The critical coupling of a sech-type well

(a) A particle in three dimensions has H = p² − λv, with ħ = 1, v = (1 − t²)(3/2 − t²) and t = tanh r. Enclose the coupling λ₁ above which it has a negative level.
(b) As in (a), with v = (1 − t²)(2 − t²).
(c) As in (a), with v = (1 − t²)(4 − t²).

Bounds are rounded outwards (lower ones down, upper ones up), and β is rounded up. Gaps and percentages come from the rounded numbers as printed.

(a) The lowest state is an s wave. Let f = rψ, which vanishes at r = 0 and is bounded at zero energy. Let G invert f ↦ −f″; here −(tⁿ)″ = n(1 − t²)((n + 1)tⁿ − (n − 1)tⁿ⁻²). Then 1/λ₁ is the top eigenvalue of the positive Birman–Schwinger operator K = Gv. The trace of K is ∫rv dr = (7/6) ln 2 − 1/6, so λ₁ ≥ 1/((7/6) ln 2 − 1/6) > 1.5576.

For f > 0 and g = Kf, −g″ = vf, so Barta's inequality and the Rayleigh quotient of g give inf f/g ≤ λ₁ ≤ ∫vfg/∫vg². Integrals use dr = dt/(1 − t²).

With f = t, vf = 3t/2 − 5t³/2 + t⁵ and g = (1/12)h, where h = 6t − t³.
  (6 − t²)(f/g − 2) = 2t² ≥ 0
  ∫vfh = 3 − 3/2 + 1/7 = 23/14
  ∫vh² = 18 − 54/5 + 27/14 − 1/9 = 5681/630
So λ₁ ≥ 2 and λ₁ ≤ 12·(23/14)/(5681/630) = 540/247 < 2.1863.

By the trace, K's other eigenvalues are at most (7/6) ln 2 − 1/6 − 247/540 ≤ 0.19 = β. This f has ∫vf² = 1/2 − 1/5 = 3/10, and Temple's inequality for K gives λ₁ ≥ (∫vfg − β∫vf²)/(∫vg² − β∫vfg) = (23/168 − 0.19·(3/10))/(5681/90720 − 0.19·(23/168)) = 90612/41515 > 2.1826.

So 2.1826 ≤ λ₁ ≤ 2.1863, a gap of 0.17% of λ₁ itself. Numerically (uncertified) λ₁ ≈ 2.18520. On the same scale the lower bounds 1.5576, 2.0000 and 2.1826 miss it by 29%, 8.5% and 0.12%, and the upper by 0.050%.

(b) The trace of K is ∫rv dr = (5/3) ln 2 − 1/6, so λ₁ ≥ 1/((5/3) ln 2 − 1/6) > 1.01155.

With f = t, vf = 2t − 3t³ + t⁵ and g = (1/12)h, where h = 9t − t³.
  (3 − t)(3 + t)(f/g − 4/3) = 4t²/3 ≥ 0
  ∫vfh = 6 − 11/5 + 1/7 = 138/35
  ∫vh² = 54 − 117/5 + 20/7 − 1/9 = 10504/315
So λ₁ ≥ 4/3 > 1.33333 and λ₁ ≤ 12·(138/35)/(10504/315) = 1863/1313 < 1.41889.

By the trace, K's other eigenvalues are at most (5/3) ln 2 − 1/6 − 1313/1863 ≤ 0.29 = β. This f has ∫vf² = 2/3 − 1/5 = 7/15, and Temple's inequality for K gives λ₁ ≥ (∫vfg − β∫vf²)/(∫vg² − β∫vfg) = (23/70 − 0.29·(7/15))/(1313/5670 − 0.29·(23/70)) > 1.41790.

So 1.41790 ≤ λ₁ ≤ 1.41889, a gap of 0.070% of λ₁ itself. Numerically (uncertified) λ₁ ≈ 1.418598. On the same scale the lower bounds 1.01155, 1.33333 and 1.41790 miss it by 29%, 6.0% and 0.049%, and the upper by 0.021%.

(c) The trace of K is ∫rv dr = (11/3) ln 2 − 1/6, so λ₁ ≥ 1/((11/3) ln 2 − 1/6) > 0.421075.

With f = t, vf = 4t − 5t³ + t⁵ and g = (1/12)h, where h = 21t − t³.
  (21 − t²)(f/g − 4/7) = 4t²/7 ≥ 0
  ∫vfh = 28 − 5 + 1/7 = 162/7
  ∫vh² = 588 − 609/5 + 46/7 − 1/9 = 148888/315
So λ₁ ≥ 4/7 > 0.571428 and λ₁ ≤ 12·(162/7)/(148888/315) = 10935/18611 < 0.587556.

By the trace, K's other eigenvalues are at most (11/3) ln 2 − 1/6 − 18611/10935 ≤ 0.68 = β. This f has ∫vf² = 4/3 − 1/5 = 17/15, and Temple's inequality for K gives λ₁ ≥ (∫vfg − β∫vf²)/(∫vg² − β∫vfg) = (27/14 − 0.68·(17/15))/(18611/5670 − 0.68·(27/14)) > 0.587490.

So 0.587490 ≤ λ₁ ≤ 0.587556, a gap of 0.011% of λ₁ itself. Numerically (uncertified) λ₁ ≈ 0.5875356. On the same scale the lower bounds 0.421075, 0.571428 and 0.587490 miss it by 28%, 2.7% and 0.0078%, and the upper by 0.0035%.